Levels of a power plus a logarithm in two dimensions, bounded by its classical partition function

In the continuum in two dimensions, H = −∇² + V(r) (ħ = 1, mass ½), with V(r) = r² + 0.2 ln r. Bound the lowest level E for |m| = 0, 1, 2, 3, 4, 8 and 9, from integrals of the Boltzmann factor e^(−tV). Errors, in brackets, are relative to the kinetic energy.

Bounds are rounded outwards (lower ones down, upper ones up). Errors come from the printed numbers, unless stated otherwise.

Dividing out r^|m| makes each of these levels a ground state in D = 2 + 2|m| dimensions. There the classical partition function is Z = cJ/t^(D/2), with J = ∫r^(D−1) e^(−tV) dr and c = 2^(1−D)/Γ(D/2). Golden–Thompson gives e^(−tE) ≤ Z for every t (Symanzik's bound). One can instead bound the kinetic energy by the density's entropy (log-Sobolev), and then use Gibbs' variational principle. That raises the bound to E ≥ (D ln(e/2) − ln Z)/t, which is exact for an oscillator. For comparison, Hardy's inequality gives E ≥ min[V + 0.25(D − 2)²/r²]. From above, ψ = e^(−tV/2) has the energy ⟨V⟩ + 0.25t²⟨V′²⟩, where V′ = 0.2/r + 2r. Integrals are enclosed in interval arithmetic, and errors are measured from the middle of a validated node count's interval.

For m = 0, D = 2, c = 1/2 and 1.93929 < E < 1.93930, with a kinetic energy near 1.05.
- Symanzik, at t = 1.3: J ≈ 0.4354 and ln Z ≈ −1.787, so E ≥ 1.37 (54%).
- Log-Sobolev, at t = 0.95: J ≈ 0.557607, so tE is at least about 0.61371 + 1.22595, and E ≥ 1.9364 (0.28%). Numerically, Gibbs' step causes 86% of the unrounded error.
- No bound was found from the trial state here.

The log-Sobolev bound in the other sectors:
|m| | c | t | J | ln Z | lower
1 | 1/8 | 0.975 | 0.5050632 | −2.711878 | 4.04029 (0.029%)
2 | 1/64 | 0.983 | 0.9617279 | −4.146468 | 6.09113 (0.0082%)
3 | 1/768 | 0.988 | 2.781537 | −5.572496 | 8.12481 (0.0034%)
4 | 1/12288 | 0.99 | 10.871561 | −6.9799765 | 10.150004 (0.0017%)
8 | 1/5284823040 | 0.9945 | 17124.072 | −12.5902279 | 18.213754 (0.00027%)
9 | 1/190253629440 | 0.995 | 152478.67 | −13.9867185 | 20.224899 (0.00020%)

The other two lower bounds, the trial state's upper bound, and the true level with its uncertified kinetic energy:
|m| | Hardy | Symanzik | trial state | E between | ⟨T⟩
1 | 1.99 (100%) | 2.95 (53%) | 4.0450 (0.20%) | 4.040887 and 4.040888 | 2.05
2 | 4.06 (67%) | 4.47 (53%) | 6.0926 (0.040%) | 6.091379 and 6.091380 | 3.05
3 | 6.10 (50%) | 5.97 (53%) | 8.12550 (0.014%) | 8.124949 and 8.124950 | 4.05
4 | 8.13 (40%) | 7.47 (53%) | 10.15041 (0.0064%) | 10.1500876 and 10.1500877 | 5.05
8 | 16.20 (22%) | 13.41 (53%) | 18.213864 (0.00094%) | 18.2137787 and 18.2137788 | 9.05
9 | 18.2 (20%) | 14.8 (54%) | 20.224986 (0.00066%) | 20.2249190 and 20.2249192 | 10.1

Hardy beats Symanzik for |m| = 3, 4, 8 and 9, but never beats log-Sobolev here.